Onsager's bound for 42 line charges in an anisotropic harmonic trap

42 classical line charges (or point vortices) move in a plane: 30 of kind A (charge q = 1) and 12 of kind B (charge q = 13). A pair at distance r has the energy −qq′ ln r, and the trap gives each particle q(2x² + 3y²)/2. Enclose the lowest energy E₀.

Bounds are rounded outwards (lower ones down, upper ones up). Gaps come from the printed bounds.

Onsager's idea is to smear each charge over a disc of radius a. By Newton's theorem that can only lower the repulsions, and it adds the self-energy q²(1/8 − ½ ln a). The result is a charged fluid, whose energy is convex in its density, so it can't lie below the fluid's equilibrium.

The fluid. A uniform ellipse with charge Q = 186 and semi-axes X, Y has the inner field 2Q(x/X, y/Y)/(X + Y). To cancel the trap it needs X(X + Y) = 186 and Y(X + Y) = 124. So (X + Y)² = 310, X = 10.5641 and Y = 7.0427. Its energy is Q²[3/8 − ½ ln((X + Y)/2)] = 34596[3/8 − ¼ ln(155/2)] = −24652.054.

Smearing also raises a particle's trap energy by (5/8)qa². The two costs are least at a² = (2/5)q, when the disc has the fluid's density, and then total q²(3/8 − ½ ln a). The table uses the unrounded a.
kind | a | cost each | cost in all
A | 0.6325 | 0.60407 | 18.122
B | 2.2804 | −6.28083 | −75.370
Subtracting (−57.248) gives E₀ ≥ −24594.81.

The best of 300 numerical descents gives −24594.81 ≤ E₀ ≤ −24592.22. Smearing adds 205.8 to each of its second moments Σqx², which the table compares with the fluid's.
axis | fluid's edge | farthest particle | fluid's moment | crystal's | smeared crystal's
x | 10.56 | 10.14 | 5189 | 4988 | 5194
y | 7.04 | 6.54 | 2306 | 2098 | 2304

Overlapping discs account for 11.1% of the gap (uncertified, from unrounded values): 18 AA pairs within 1.26, the closest at 0.94 (1.1%); 43 AB pairs within 2.91, the closest at 2.65 (1.2%) and 17 BB pairs within 4.56, the closest at 4.16 (8.8%). The rest is the smeared crystal's energy above the fluid's. Relative to Σq² = 2058, the gap is 0.13%. Other shapes, each at its best size, do no better:
smearing | lower bound | gap
hollow rings | −24695 | 5.0%
Gaussian clouds | −24634.6 | 2.1%
discs of one radius, 2.104 | −24658.6 | 3.2%